H in a trap and in an electric field of 20: finding a lower bound with a short, complete proof

An electron moves at distance r from a nucleus of charge 1 fixed at the origin. A harmonic trap of frequency 5 is centred on the origin. An electric field of 20 is parallel to z. E is the ground-state energy. In atomic units
  H = −∇²/2 + V, with V = −1/r + 20z + 25r²/2.
A large variational calculation gives E ≈ −1.79717 (computed). The task is to prove a lower bound without a basis set, and to find an upper bound.

The configurations are |z| ≤ r. The lowest state is unique and has no nodes, so it is a function of r and z. With Δ = ∇²,
  |∇r|² = 1, |∇z|² = 1, ∇r·∇z = z/r, Δr = 2/r, Δz = 0.

The local energy of φ = exp(−S) is
  W = Hφ/φ = V + ΔS/2 − |∇S|²/2.
For any state ψ of this form, integration by parts gives ⟨ψ|H − W|ψ⟩ = ∫|∇ψ − ψ∇φ/φ|²/2 ≥ 0, so E ≥ inf W (Barta's inequality). Here S must be finite inside the region. It may have cusps, but no kink across a surface, which would add a delta function to W. To be checked by hand, the proof must be short, so allow at most 20 terms in the numerator of W minus a constant, as one fraction in r and z. Limits are for ε → 0⁺. Proved bounds are rounded outwards.

A beam search adds simple terms to S one at a time, within that limit, with constants sized from the variational calculation. At each step it keeps up to three forms of S, judged by their gap to the computed E and the length of the numerator, and in all it tries about 110. The steps below retrace the start of the winning form, and show in hindsight that all but the last fall short of the final bound. Each new term is compared with others that are picked afterwards, from those that do clearly worse, or from the best few of those that are too long for the search.

Start with S = αr + βz, for which
  W = (α − 1)/r − α²/2 − β²/2 − αβz/r + 20z + 25r²/2.
A search over simple configurations finds a few that bound inf W from above.
  At r = 0.8, z = −0.8 (along −z), W is W₁ = −α²/2 + αβ − β²/2 + 5α/4 − 37/4.
  At r = 0.4, z = 0 (at 90° to +z), W is W₂ = −α²/2 − β²/2 + 5α/2 − 1/2.
So inf W ≤ 3W₁/4 + W₂/4 = −α²/2 + 3αβ/4 − β²/2 + 25α/16 − 113/16 = −957/224 − (16α − 12β − 25)²/512 − (28β − 75)²/3584. Whatever the coefficients, that is at most −4.2.

Some candidates for a term γf, with all the coefficients optimized (computed):
  f | terms in the numerator | best γ | inf W
  ln(3 + r − z) | 17 | −7.2 | −5.1
  z² | 7 | −0.70 | −4.8
  r² | 6 | 1.9 | −2.9
  ln(0.3 + r² − z²) | 27 | 0.20 | −4.5
The winning form has f = r², for which Δf = 6, so that S = αr + βz + γr² and
  W = (α − 1)/r + 3γ − β²/2 + 20z + 25r²/2 − (α + 2γr)²/2 − βz(α + 2γr)/r.
A search over simple configurations finds a few that bound inf W from above.
  At r = ε, z = ε (at the origin, along +z), εW tends to C₁ = α − 1, which must not be negative.
  At r = 1.2, z = −1.2 (along −z), W is W₁ = −α²/2 + αβ − 12αγ/5 − β²/2 + 12βγ/5 − 72γ²/25 + 5α/6 + 3γ − 41/6.
  At r = 0.2, z = 0.2 (along +z), W is W₂ = −α²/2 − αβ − 2αγ/5 − β²/2 − 2βγ/5 − 2γ²/25 + 5α + 3γ − 1/2.
  At r = 0.8, z = −0.8 (along −z), W is W₃ = −α²/2 + αβ − 8αγ/5 − β²/2 + 8βγ/5 − 32γ²/25 + 5α/4 + 3γ − 37/4.
So inf W ≤ W₁/2 + W₂/4 + W₃/4 + C₁/3 = −α²/2 + αβ/2 − 17αγ/10 − β²/2 + 3βγ/2 − 89γ²/50 + 37α/16 + 3γ − 99/16, which is concave. Whatever the coefficients, that is at most −2.59.

Some candidates for a term δf, with all the coefficients optimized (computed):
  f | terms in the numerator | best δ | inf W
  ln(1 + r − z) | 17 | 1.3 | −1.98
  z/(0.5 + r) | 17 | −0.48 | −2.50
  ln(0.5 + r) | 10 | 1.6 | −2.88
  z²/(0.5 + r) | 24 | −0.43 | −2.34
The winning form has f = ln(1 + r − z), for which Δf = 2/(r(1 + r − z)²), so that S = αr + βz + γr² + δ ln(1 + r − z).
The winning form has one more term, rz, which raises inf W to about −1.95 (computed). But no short proof is found beyond this step, so stop here.
This step's optimum has α ≈ −0.285, β ≈ 4.31, γ ≈ 2.49 and δ ≈ 1.28. To leave room to round the coefficients, aim for E ≥ −2. No short proof of that is found, so settle for E ≥ −2.05. The best bound proved along the way is E ≥ −1.96, with S = −r/8 + 87z/20 + 19r²/8 + 23 ln(1 + r − z)/20 − rz/8, but its proof is not short enough to check by hand.

Round the coefficients to fractions one at a time, optimizing the rest again. Repeat with larger denominators, and keep the shortest proof found. With S = −4r/15 + 13z/3 + 37r²/15 + 19 ln(1 + r − z)/15,
  ∂S/∂r = −4/15 + 74r/15 + 19/(15(1 + r − z)) = (15 + 70r + 4z + 74r² − 74rz)/(15(1 + r − z))
  ∂S/∂z = 13/3 − 19/(15(1 + r − z)) = (46 + 65r − 65z)/(15(1 + r − z))
  ΔS = −8/(15r) + 74/5 + 38/(15r(1 + r − z)) − 38/(15(1 + r − z)²) + 38z/(15r(1 + r − z)²)
Multiply W + 2.05 by D = 900r(1 + r − z)², which is positive, one part at a time:
  D(V + 2.05) = −900 + 45r + 1800z + 2790r² + 16110rz − 900z² + 13095r³ + 32310r²z − 34155rz² + 22500r⁴ − 4500r³z − 36000r²z² + 18000rz³ + 11250r⁵ − 22500r⁴z + 11250r³z²
  DΔS/2 = 900 + 6180r + 480z + 13080r² − 12840rz − 240z² + 6660r³ − 13320r²z + 6660rz²
  D|∇S|²/2 = 2r(15 + 70r + 4z + 74r² − 74rz)² + 4z(15 + 70r + 4z + 74r² − 74rz)(46 + 65r − 65z) + 2r(46 + 65r − 65z)²
    = 4682r + 2760z + 16160r² + 5060rz − 3164z² + 22690r³ + 11596r²z − 22294rz² − 1040z³ + 20720r⁴ − 296r³z − 39664r²z² + 19240rz³ + 10952r⁵ − 21904r⁴z + 10952r³z²
  N = D(W + 2.05) = 1543r − 480z − 290r² − 1790rz + 2024z² − 2935r³ + 7394r²z − 5201rz² + 1040z³ + 1780r⁴ − 4204r³z + 3664r²z² − 1240rz³ + 298r⁵ − 596r⁴z + 298r³z²
Put z = r − 2rv, with r ≥ 0 and 0 ≤ v ≤ 1. Then
  N = 1063r − 56r² + 960rv + 298r³ − 4516r²v − 224r³v + 8096r²v² + 1192r⁴v − 8324r³v² − 224r⁴v² − 8320r³v³ + 1192r⁵v² + 9920r⁴v³
Rounding each coefficient down gives N ≥ 2Q, where
  Q = rQ₁
  Q₁ = 530 − 28r + 480v + 149r² − 2260rv − 112r²v + 4045rv² + 595r³v − 4165r²v² − 112r³v² − 4160r²v³ + 595r⁴v² + 4960r³v³
    Its terms come closest to cancelling near r = 0.81, v = 1, so try simple squares, including some that are small there, and choose among them by linear programming:
    = 320rv(2 − 3rv)² + rv(129 + 134rv + 492v²)(4 − 5r)²/6 + (1 − r)²(149 + 860v + 56rv + 782rv²) + 95(1 − v)(2 − 3rv)² + rv(1 − v)(232v + r² + 25rv) + 270r(1 − v)⁴ + 270rv²(1 − v²) + 1 + rv² + r³v/2 + 5r²v²/3 + r³v²/3 + 110r⁴v²/3 + 30r³v³
In the final forms, every term is a product of squares and of factors that are nonnegative in the allowed ranges, so W ≥ −2.05 everywhere, and E ≥ −2.05.

For an upper bound, try ψ = P exp(−S), with S = αr and P a polynomial. With the parameters optimized (computed), a constant polynomial gives 5.581. Add up to three more terms, one at a time, for as long as each closes at least 5% of the gap to the computed E and leaves the working short.
For the first of them, eight candidates are tried. The best, and a few of those that do clearly worse, would give:
  z²: 5.492
  z: 1.823
  rz²: 5.462
  rz: 3.410
Keep z.
The other seven are tried for the next term, and are listed in the same way:
  rz²: 1.158
  r: 1.062
  z²: 0.192
  r²: 1.566
Keep z².
The other six are tried for the next term, and are listed in the same way:
  r³: 0.011
  rz: −0.479
  rz²: −0.351
Keep rz.

Take S = 4r and P = 1 − z + 11z² − 9rz. By the variational principle E ≤ ⟨WP² + |∇P|²/2⟩/⟨P²⟩, where ⟨X⟩ is the mean of X with weight exp(−2S). Here
  W = V + ΔS/2 − |∇S|²/2 = 3/r − 8 + 20z + 25r²/2
  P² = 1 − 2z − 18rz + 23z² + 18rz² − 22z³ + 81r²z² − 198rz³ + 121z⁴
  |∇P|²/2 = 1/2 + 9r + 9z²/r − 22z + 81r²/2 − 198rz − 198z³/r + 727z²/2
Averaged over directions, z → 0, z² → r²/3, z³ → 0, z⁴ → r⁴/5 and z⁵ → 0. The radial integral has the weight r², with r from 0 to ∞. Every integrand is then a polynomial times an exponential, and ∫rⁿ exp(−kr) = n!/kⁿ⁺¹.
With the exact means, ⟨P²⟩ = 489/64 and ⟨WP² + |∇P|²/2⟩ ≈ −3.264, which proves E ≤ −0.427.

Together, −2.05 ≤ E ≤ −0.427, a window of 1.623.